Barta bounds for the 2pπ level of OB¹²⁺ at R = 0.8

An electron in ℝ³ has H = −½Δ − 8/r_A − 5/r_B in atomic units, with A and B fixed 0.8 apart. With ξ = (r_A+r_B)/0.8 and η = (r_B−r_A)/0.8, 2pπ is ρe^(iφ)f(ξ)g(η), in cylindrical ρ and φ, where f has no node and g has no node. We enclose its energy E without any integral.

Bounds are rounded outwards (lower ones down, upper ones up). Gaps come from the printed bounds.

The atomic ψ = ρe^(iφ)exp(−4r_A) has Hψ/ψ = −8 − 5/r_B, which has no floor. With both cusps, ρe^(iφ)exp(−4r_A − (5/2)r_B) has Hψ/ψ = −89/8 − 10cos θ, where AB subtends θ at the electron, so −169/8 ≤ E ≤ −9/8.

For E = −(25/8)p², 2r_Ar_B(H−E) acts on fg as the sum of
X = −(ξ²−1)∂² − 4ξ∂ + p²(ξ²−1) − 10.4ξ and Y = −(1−η²)∂² + 4η∂ + p²(1−η²) − 2.4η.
X's lowest eigenvalue α and Y's lowest β grow with p and cancel at 2pπ, so α + β ≥ 0 at some p proves E ≥ −(25/8)p². By Barta's inequality they lie within the ranges of Xf/f and Yg/g for positive trial functions.

From below, take p = 2.115, t = (ξ−1)/(ξ+1) in [0,1), and f = (ξ+1)^(0.46) e^(−2.115ξ)h(t). Then Xf/f has the term (4.23×2.46 − 10.4)ξ ≥ 0.0058, and the rest is −2.8658 − 0.6716t − [t(1−t)²h″ + (2 − 9.54t − 0.92t²)h′]/h. Put h = exp(∫v dt) with v = 0.07. That makes the rest
−3.0058 − 0.0087t + 0.0742t² − 0.0049t³,
whose turning and end values are −3.0058 at t = 0, −3.0061 at 0.06 and −2.9452 at 1. Adding the ξ term's 0.0058, α ≥ −3.001.
Put g = exp(∫v dη) with v = 0.79 + 0.8η − 0.23η². Then Yg/g = 4.4732 − 2.4η − 4.4732η² − (1−η²)(1.4241 + 0.804η + 0.2766η² − 0.368η³ + 0.0529η⁴) + 4η(0.79 + 0.8η − 0.23η²)
= 3.0491 − 0.044η − 0.1257η² + 0.252η³ + 0.2237η⁴ − 0.368η⁵ + 0.0529η⁶,
whose turning and end values are 3.3600 at η = −1, 3.0338 at −0.54, 3.0522 at −0.13, 3.0296 at 0.43, 3.0493 at 0.87 and 3.0400 at 1. So β ≥ 3.029, α + β ≥ 0.028, and E ≥ −(25/8)(2.115)² ≥ −13.979. Here and below, coefficients are shown rounded, but each step and value uses the exact ones.

From above, take p = 2.1, and f = (ξ+1)^(0.47) e^(−2.1ξ)h(t). Then Xf/f has the term (4.2×2.47 − 10.4)ξ ≤ −0.026, and the rest is −2.914 − 0.6909t − [t(1−t)²h″ + (2 − 9.46t − 0.94t²)h′]/h. Put h = exp(∫v dt) with v = 0.07. That makes the rest
−3.054 − 0.0336t + 0.0756t² − 0.0049t³,
whose turning and end values are −3.0540 at t = 0, −3.0578 at 0.23 and −3.0169 at 1. Adding the ξ term's −0.026, α ≤ −3.042.
Put g = exp(∫v dη) with v = 0.81 + 0.75η − 0.21η². Then Yg/g = 4.41 − 2.4η − 4.41η² − (1−η²)(1.4061 + 0.795η + 0.2223η² − 0.315η³ + 0.0441η⁴) + 4η(0.81 + 0.75η − 0.21η²)
= 3.0039 + 0.045η − 0.2262η² + 0.27η³ + 0.1782η⁴ − 0.315η⁵ + 0.0441η⁶,
whose turning and end values are 3.0000 at η = −1, 2.8679 at −0.74, 3.0066 at 0.13, 3.0045 at 0.39, 3.0148 at 0.82 and 3.0000 at 1. So β ≤ 3.015, α + β ≤ −0.027, and E ≤ −(25/8)(2.1)² ≤ −13.78.

At p = 2.115, α's floor −3.001 becomes −3.54 without the coefficient 0.07. At p = 2.115, β's floor 3.029 becomes −0.12 without the coefficient 0.79, −0.16 without the coefficient 0.8 and 2.44 without the coefficient −0.23. Without (ξ+1)^(0.46), Xf/f would fall like −1.94ξ and give no bound.

Tuning p and the polynomials in the two exponents, of the listed degrees in t and η, gives these bounds on E. It starts from a fit to the finite-difference results below. The slack is how far the floors lie under α and β at the true p.
degrees | lower | upper | gap/(−E) | slack under α, β | time
0, 0 | −29.2 | −11.5 | 127% | 0.5, 5 | 6 ms
0, 1 | −21.2 | −13.1 | 58% | 0.5, 3 | 40 ms
1, 2 | −14.20 | −13.71 | 3.5% | 0.0008, 0.2 | 90 ms
1, 3 | −13.931 | −13.885 | 0.33% | 0.0008, 0.01 | 80 ms
2, 4 | −13.928 | −13.900 | 0.20% | 4×10⁻⁵, 0.008 | 0.1 s
3, 6 | −13.91654 | −13.91562 | 0.0066% | <10⁻⁶, 0.0004 | 0.1 s
4, 8 | −13.915967 | −13.915939 | 0.00020% | <10⁻⁶, 8×10⁻⁶ | 0.1 s

Finite differences, uncertified, give E ≈ −13.9160 and α = −β ≈ −3.027. At degree 3, the best Yg/g touches its floor at −0.53 (weight 0.17), 0.43 (weight 0.71) and 1.00 (weight 0.12), the weights being the Lagrange multipliers of the search for the highest floor. As a distribution these have ⟨η⟩ = 0.34 and ⟨η²⟩ = 0.30, against the true 0.33 and 0.29.